Two-sided Dirac bounds for an inner electron in a screened Sn atom

In the continuum in three dimensions (ħ = c = 1, unit mass), the radial Dirac equations are G′ + κG/r = (1 + E − V)F and F′ − κF/r = (1 − E + V)G, with V = −0.365/(r(1 + 0.018r)²). This is a rounded one-electron model for Z = 50, with mc² taken as 511 keV. The less singular solution is taken at r = 0. Bound the lowest level above −1 for κ = −1 (1s1/2), κ = −2 (2p3/2) and κ = 1 (2p1/2). Errors are relative to the binding energy 1 − E.

Bounds are rounded outwards (lower ones down, upper ones up). Errors come from the printed numbers.

Eliminating F shows that Q = ∫[(G′ + κG/r)²/(1 + E − V) + (1 − E + V)G²] dr vanishes on an eigenfunction. Its denominator is positive for E > −1, as V ≤ 0. Completing the square with any guess y(r) for −F/G gives Q ≥ ∫(1 + y²)(L − E)G² dr, where L = V + (1 − y² + y′ − 2κy/r)/(1 + y²). So E ≥ inf L. Since Q falls as E rises, any G with Q < 0 at a trial energy under 1 puts a level below it (Talman's minimax). Averages are taken in G². From a simple start, and with coefficients from convex optimization, each step adds the term that does best and can be rounded and proved in interval arithmetic, with near ties going to the shorter formula. A few of the others, picked by rank, are compared with it, using unrounded and uncertified optima. The tables give L at a few radii, the lower bound's error, and the time to round and prove it. Errors are measured from the middle of a validated node count's interval.

Take κ = −1 (1s1/2). As V ≥ −0.365/r, E ≥ √(1 − 0.365²) ≥ 0.9310 (21%).
1. With y = 0.19, L = V + (0.9639 + 0.38/r)/1.0361 ≥ 0.9303, tightest at r = ∞.
2. Adding 1/(10 + r) removes 93% of the error. That gain would be 98% as large with e^(−0.1r) and 29% with r/√(0.25 + r²). With y = 0.1726 + 0.2/(10 + r), y′ + 2y/r = 0.3452/r + 0.2(20 + r)/(r(10 + r)²) and L ≥ 0.94206, tightest at r ≈ 2.5 and ∞.
3. Adding r e^(−0.1r) removes 97% of the error. That gain would be 99.7% as large with e^(−0.2r) and 31% with r/(1 + r). With y = 0.1714 + 0.177/(10 + r) + 0.001223r e^(−0.1r), y′ + 2y/r = 0.3428/r + 0.177(20 + r)/(r(10 + r)²) + 0.0001223(30 − r)e^(−0.1r) and L ≥ 0.942882, tightest at r ≈ 1.3 and 4.6.
4. Adding r/√(25 + r²) removes 35% of the error. That gain would be 55% as large with r e^(−r) and 13% with r e^(−0.2r). With y = 0.173 + 0.1605/(10 + r) + 0.0015r e^(−0.1r) − 0.00182r/√(25 + r²), y′ + 2y/r = 0.346/r + 0.1605(20 + r)/(r(10 + r)²) + 0.00015(30 − r)e^(−0.1r) − 0.00182(75 + 2r²)/(25 + r²)^(3/2) and L ≥ 0.94289, tightest at r ≈ 1.6 and 6.0.
A node count gives 0.942904586 < E < 0.942904588.
step | L(0.5) | L(1.7) | L(3.5) | L(6.3) | L(10) | error | time
1 | 0.9468 | 0.9439 | 0.9428 | 0.9418 | 0.9408 | 22% | 10 ms
2 | 0.94979 | 0.94239 | 0.94224 | 0.94319 | 0.94411 | 1.5% | 0.1 s
3 | 0.942964 | 0.942885 | 0.942887 | 0.942900 | 0.943077 | 0.040% | 0.2 s
4 | 0.942944 | 0.942891 | 0.942900 | 0.942890 | 0.943001 | 0.026% | 0.4 s
G = r e^(−0.39r) has ⟨V⟩ ≈ −0.1304274 and ⟨0.39²/(1.94317 − V)⟩ ≈ 0.0735901, whose sum is below −0.05683, so E ≤ 0.94317 (0.46%). G = r^0.93 e^(−0.361r) has ⟨V⟩ ≈ −0.1297911407 and ⟨(0.07/r + 0.361)²/(1.9429055 − V)⟩ ≈ 0.0726965770, whose sum is below −0.0570945, so E ≤ 0.9429055 (0.0016%). The Schrödinger equation gives about 0.94523, rest mass included, which these bounds exclude even without the node count.

Take κ = −2 (2p3/2). As V ≥ −0.365/r, E ≥ √(1 − (0.365/2)²) ≥ 0.98320 (132%).
1. With y = 0.093, L = V + (0.991351 + 0.372/r)/1.008649 ≥ 0.98285, tightest at r = ∞.
2. Adding r/(50 + r) removes 99.9% of the error. That gain would be 99% as large with e^(−0.02r). With y = 0.092023 − 0.0365r/(50 + r), y′ + 4y/r = 0.368092/r − 0.073(125 + 2r)/(50 + r)² and L ≥ 0.9927418, tightest at r ≈ 14.
3. Adding e^(−0.05r) removes 99% of the error. That gain would be 92% as large with r e^(−0.05r). With y = 0.09016 − 0.032126r/(50 + r) + 0.00186327e^(−0.05r), y′ + 4y/r = 0.36064/r − 0.064252(125 + 2r)/(50 + r)² + 0.0000931635(80/r − 1)e^(−0.05r) and L ≥ 0.992747925, tightest at r ≈ 7.5 and 20.
A node count gives 0.9927479741 < E < 0.9927479742.
step | L(4) | L(8.1) | L(14) | L(22) | L(40) | error | time
1 | 0.99565 | 0.99406 | 0.99256 | 0.99110 | 0.98899 | 136% | 20 ms
2 | 0.9927577 | 0.9927468 | 0.9927418 | 0.9927501 | 0.9928024 | 0.085% | 0.1 s
3 | 0.992748003 | 0.992747927 | 0.992747938 | 0.992747932 | 0.99274943 | 0.00068% | 0.3 s
G = r² e^(−0.17r) has ⟨V⟩ ≈ −0.02157826 and ⟨0.17²/(1.99277 − V)⟩ ≈ 0.01434805, whose sum is below −0.00723, so E ≤ 0.99277 (0.30%). G = r^1.88 e^(−0.159r) has ⟨V⟩ ≈ −0.021462760 and ⟨(0.12/r + 0.159)²/(1.9927524 − V)⟩ ≈ 0.014215068, whose sum is below −0.0072476, so E ≤ 0.9927524 (0.061%).

Take κ = 1 (2p1/2).
1. With y = −2.5 + 2.571r/(0.5 + r), y′ − 2y/r = 5/r − 5.142(1 + 4r)/(1 + 2r)² and L ≥ 0.98991, tightest at r ≈ 7.4 and ∞.
2. Adding 1/(20 + r) removes 93% of the error. That gain would be 98% as large with r/(50 + r). With y = −3.17 + 3.2328r/(0.5 + r) + 1.024/(20 + r), y′ − 2y/r = 6.34/r − 6.4656(1 + 4r)/(1 + 2r)² − 1.024(40 + 3r)/(r(20 + r)²) and L ≥ 0.99212, tightest at r ≈ 4.2 and 13.
3. Adding r/√(25 + r²) removes 69% of the error. That gain would be 81% as large with r/(100 + r²). With y = −3.5 + 3.632r/(0.5 + r) + 1.4/(20 + r) − 0.07095r/√(25 + r²), y′ − 2y/r = 7/r − 7.264(1 + 4r)/(1 + 2r)² − 1.4(40 + 3r)/(r(20 + r)²) + 0.07095(25 + 2r²)/(25 + r²)^(3/2) and L ≥ 0.992227, tightest at r ≈ 6.6 and 17.
A node count gives 0.99227580 < E < 0.99227581.
step | L(3) | L(7.6) | L(13) | L(21) | L(40) | error | time
1 | 1.00713 | 0.98992 | 0.99116 | 0.99231 | 0.99266 | 31% | 0.1 s
2 | 0.99264 | 0.99220 | 0.99213 | 0.99222 | 0.99243 | 2.0% | 0.3 s
3 | 0.992578 | 0.992236 | 0.992240 | 0.992240 | 0.992395 | 0.63% | 0.5 s
G = r² e^(−0.18r) has ⟨V⟩ ≈ −0.02325465 and ⟨(3/r − 0.18)²/(1.992351 − V)⟩ ≈ 0.01560531, whose sum is below −0.007649, so E ≤ 0.992351 (0.97%). G = r^1.76 e^(−0.158r) has ⟨V⟩ ≈ −0.023233892 and ⟨(2.76/r − 0.158)²/(1.9922791 − V)⟩ ≈ 0.015512917, whose sum is below −0.0077209, so E ≤ 0.9922791 (0.043%).

Without the node counts, the best bounds above put E(−2) − E(−1) between 25.469 and 25.480 keV, and E(1) − E(−2) between −0.269 and −0.239 keV, which fixes the sign of this spin–orbit splitting.